A two-dimensional donor in a disc with a harmonic potential: Temple and Lehmann bounds

In effective atomic units, H = −½∇² − 1/r + 0.005r² acts in the 2D continuum region r < 6, with ψ = 0 at r = 6. States go as e^(imφ). Enclose E, the second level with m = −1. Levels are counted within that sector.

Bounds, including intermediate ones, are rounded outwards (lower ones down, upper ones up). Gaps and percentages come from the printed numbers.

If E < ρ ≤ E₃, the third level, then (H − E)(H − ρ) ≥ 0. That gives Temple's E ≥ ⟨H⟩ − variance/(ρ − ⟨H⟩) whenever ⟨H⟩ < ρ. The term 0.005r² is at least 0. Removing the wall at r = 6 lowers every level, to the Coulomb level n = 1 + 5/2 = 7/2, so E₃ ≥ −1²/(2·3.5²) ≥ −0.04082. A share 0.39 of the kinetic energy holds −1/r above its level n = 3/2, −(2/9)/0.39. The other 0.61 sees the empty cavity, whose third level exceeds 1.437, so E₃ ≥ 0.61·1.437 − (2/9)/0.39 ≥ 0.3067. The tangent 1/r ≤ (15/32)/r² + 8/15 turns the empty cavity's Bessel order 1 into 1/4. That function's third positive zero exceeds 9.042, so E₃ ≥ 9.042²/72 − 8/15 ≥ 0.6021. Rounding down, take ρ = 0.6.

Put r = 6x and write the radial function as r f(x). On 0 < x < 1,
  Hf = [−25x f″ − 75f′ − (300 − 324x³)f]/(1800x).
The measure is x³ dx, and f needs f(1) = 0. The first three basis functions are
  f₁ = 1 − x,  Hf₁ = −(1/8)/x + 1/6 + (9/50)x² − (9/50)x³
  f₂ = x − x²,  Hf₂ = −(1/24)/x − 1/18 + (1/6)x + (9/50)x³ − (9/50)x⁴
  f₃ = x² − x³,  Hf₃ = −1/9 + (1/24)x + (1/6)x² + (9/50)x⁴ − (9/50)x⁵
i, j | ⟨fᵢ, fⱼ⟩ | ⟨fᵢ, Hfⱼ⟩ | ⟨Hfᵢ, Hfⱼ⟩
1, 1 | 1/60 | −17/16800 | 22343/25200000
1, 2 | 1/105 | 1/50400 | 623407/831600000
2, 2 | 1/168 | 403/756000 | 669199/831600000
1, 3 | 1/168 | 19/63000 | 1144523/1663200000
2, 3 | 1/252 | 653/1039500 | ≈8.57923173e-4
3, 3 | 1/360 | 11411/16632000 | 6445391/6486480000

The 2×2 secular equation 27000ε² − 7885ε − 1714 = 0 has roots −0.14519 and 0.43723 (rounded up), so E ≤ 0.43723. Lehmann's vector, which maximizes the Temple bound, is near
  f = 2f₁ + f₂ = 2 − x − x²,
  Hf = −(7/24)/x + 5/18 + (1/6)x + (9/25)x² − (9/50)x³ − (9/50)x⁴,
with ⟨H⟩ = −2597/83700 ≈ −0.031 and variance 0.06542. Subtracting 0.06542/0.631 ≈ 0.104 gives E ≥ −0.135.
The 3×3 secular equation ε³ − 1.446364ε² + 0.1146810ε + 0.06404722 ≈ 0 has roots −0.16685, 0.29012 and 1.3232 (rounded up), so E ≤ 0.29012. Lehmann's vector is near
  f = 8f₁ − 25f₂ + 15f₃ = 8 − 33x + 40x² − 15x³,
  Hf = (1/24)/x + 19/18 − (85/24)x + (197/50)x² − (297/50)x³ + (36/5)x⁴ − (27/10)x⁵,
with ⟨H⟩ = 53489/182160 ≈ 0.2936 and variance 0.007229. Subtracting 0.007229/0.3064 ≈ 0.0236 gives E ≥ 0.2700.

More polynomials close the gap, which is given relative to Δ = E₃ − E ≈ 0.700:
functions | Ritz upper | Temple with Ritz's vector | Lehmann lower | gap/Δ | seconds
2 | 0.44 | −1.25 | −0.14 | 0.83 | 0.002
3 | 0.291 | 0.229 | 0.271 | 0.029 | 0.003
4 | 0.2872 | 0.2769 | 0.2803 | 0.0099 | 0.005
5 | 0.28660 | 0.28470 | 0.28582 | 0.0011 | 0.006
7 | 0.2865460 | 0.2865360 | 0.2865416 | 6.3e-6 | 0.008
9 | 0.2865458773 | 0.2865458607 | 0.2865458706 | 9.6e-9 | 0.02

The lower bound that each floor gives, with three functions (the last is min Hψ/ψ for a polynomial with two nodes):
floor | ρ | Lehmann
free atom | −0.04082 | no bound
shared kinetic energy | 0.3067 | −0.1508
inverse-square tangent | 0.6021 | 0.2718
local energy | 0.986 | 0.2855
At ρ = 0.6, raising the lower bound from 0.271 to 0.2865458706 closes 78% of the 3-function gap.

Local-energy bounds on the lowest level at four values of m:
m | lower | upper
0 | −1.99813 | −1.99812
1 | −0.16920 | −0.16919
2 | 0.12652 | 0.12653
3 | 0.37517 | 0.37518
So E lies above the lowest levels of m = 0, 1 and 2, and below every level of m = 3.